Pairing of 6 active electrons in shells of a circular disc: quasi-spin bounds

Above ten frozen levels, the model keeps four levels at ε = 0, 0.4, 0.8, 2.7 (in model units), with room for 2, 2, 2, 2 time-reversed pairs. Of the 6 electrons, one in level 1 and one in level 2 stay unpaired (seniority 2), and their fixed energy 0.4 is left out. With p_j pairs in level j, and S₊ = Σ S_j₊ creating a pair in any state,
H = 0.8 p₂ + 1.6 p₃ + 5.4 p₄ − G S₊S₋, G = 0.8.
Bound the lowest energy E in this sector.

After allowing for any numerical error, bounds are rounded outwards (lower ones down, upper ones up), and the terms that go into them to the safe side. Gaps come from the printed numbers, unless stated otherwise.

Blocking leaves Ω = 1, 1, 2, 2 places for 2 pairs. The levels are quasi-spins 1/2, 1/2, 1, 1, with S_j₊S_j₋ = p_j(Ω_j − p_j + 1). The Fermi sea p = (1, 1, 0, 0) gives E ≤ 0.8 − 0.8·(1·1 + 1·1) = −0.8. The total quasi-spin is ≤ 3, so its Casimir gives S₊S₋ ≤ 2·5 = 10 and E ≥ 0.8 − 0.8·10 = −7.2. The state φ that attains 10 fills each level to 1/3, and has energy (1/3)·14.8 − 8 ≤ −3.06.

Cauchy–Schwarz. With weights w = 0.26, 0.21, 0.34, 0.19 of sum 1, S₊S₋ ≤ Σ S_j₊S_j₋/w_j, so H ≥ Σ f_j(p_j) with convex f_j:
f₁ = −(0.8/0.26) p(2 − p), increments −3.08
f₂ = 0.8 p − (0.8/0.21) p(2 − p), increments −3.01
f₃ = 1.6 p − (0.8/0.34) p(3 − p), increments −3.11, 1.60
f₄ = 5.4 p − (0.8/0.19) p(3 − p), increments −3.02, 5.40
The 2 smallest increments end at −3.08 (next: −3.02) and give p = (1, 0, 1, 0), so E ≥ −3.077 + 0 − 3.106 + 0 ≥ −6.19.

Schur complement. The state φ draws 2 of 6 places without replacement, so its energy variance is (2·4/5)·[64.08/6 − (14.8/6)²] ≤ 7.353. Orthogonal to φ the quasi-spin is ≤ 2, so S₊S₋ ≤ 1·4 and H ≥ 0.8 − 0.8·4 = −2.4. With φ's energy rounded down, the lower root of (−3.067 − E)(−2.4 − E) = 7.353 gives E ≥ −5.47.

Two-level pieces. Write H as a sum of three pieces, each with one step of the spectrum and a share of G, so that E is at least the sum of their minima. With q pairs above level k, a piece is tridiagonal in q, for two quasi-spins that Perron–Frobenius makes maximal.
k | piece | quasi-spins | q | lowest ≥
1 | 0.8 q − 0.12 S₊S₋ | 1/2, 5/2 | 1 to 2 | −0.081
2 | 0.8 q − 0.176 S₊S₋ | 1, 2 | 0 to 2 | −0.934
3 | 3.8 q − 0.504 S₊S₋ | 2, 1 | 0 to 2 | −3.732
Piece 1 has diagonal (0.08, 0.64) and off-diagonal −0.12·(√8). Shifted by 0.081, its pivots are 0.161, 0.0055 > 0.
Piece 2 has diagonal (−0.352, −0.256, 0.544) and off-diagonal −0.176·(√8, √12). Shifted by 0.934, its pivots are 0.582, 0.252, 0.0042 > 0.
Piece 3 has diagonal (−3.024, 0.776, 6.592) and off-diagonal −0.504·(√12, √8). Shifted by 3.732, its pivots are 0.708, 0.203, 0.30 > 0.
Summing all three, E ≥ −4.747.

Barta. No off-diagonal element of H is positive, so E is at least the least local energy Hψ/ψ of any ψ > 0. With the amplitude Π x_j^p_j on each placement of the 2 pairs, Hψ/ψ = Σ 2ε_j p_j − G[2 + (Σ p_j/x_j)(Σ (Ω_j − p_j) x_j)]. For x = 1, 0.844, 0.681, 0.375, the five lowest of the 8 fillings p and the highest are
(0, 0, 2, 0): 3.2 − 0.8·(2 + 2.9369·2.594) ≥ −4.495
(1, 0, 1, 0): 1.6 − 0.8·(2 + 2.4685·2.275) ≥ −4.493
(1, 1, 0, 0): 0.8 − 0.8·(2 + 2.1849·2.112) ≥ −4.492
(0, 0, 0, 2): 10.8 − 0.8·(2 + 5.33334·3.206) ≥ −4.479
(0, 1, 1, 0): 2.4 − 0.8·(2 + 2.6533·2.431) ≥ −4.361
(1, 0, 0, 1): 5.4 − 0.8·(2 + 3.66667·2.581) ≥ −3.771
So E ≥ −4.495.

The projected BCS state (S₁₊ + 0.83 S₂₊ + 0.68 S₃₊ + 0.35 S₄₊)²|blocked⟩/2! has a squared norm of about 3.12, the t² coefficient of (1 + t) (1 + 0.6889 t) (1 + 0.4624 t)² (1 + 0.1225 t)². It has ⟨p⟩ ≈ 0.596, 0.479, 0.710, 0.215 and, from unrounded values, Σ 2ε_j⟨p_j⟩ ≤ 2.68002 and ⟨S₊S₋⟩ ≥ 8.78282, so E ≤ 2.68002 − 0.8·8.78282 ≤ −4.3462. Barta's least and greatest local energies Hψ/ψ for a converged ψ > 0 (8 components, 8 ms) give −4.3481 ≤ E ≤ −4.3480, with ⟨p⟩ ≈ 0.598, 0.480, 0.711, 0.211. That upper bound is a gain of 3.548 on the sea, of which this projected state misses 0.051%.

The column G = 0.8 gives the gap from each lower bound above to −4.3480, as a share of that gain. The other two use their own gains, and retuned, unrounded bounds.
method | G = 0.2 | G = 0.8 | G = 3.2 | time
Casimir | 501% | 80% | 17% | <1 ms
Cauchy–Schwarz | 214% | 52% | 30% | 20 ms
Schur | 657% | 32% | 0.47% | <1 ms
two-level pieces | 121% | 11% | 0.57% | 20 ms
Barta | 29% | 4.1% | 0.35% | 9 ms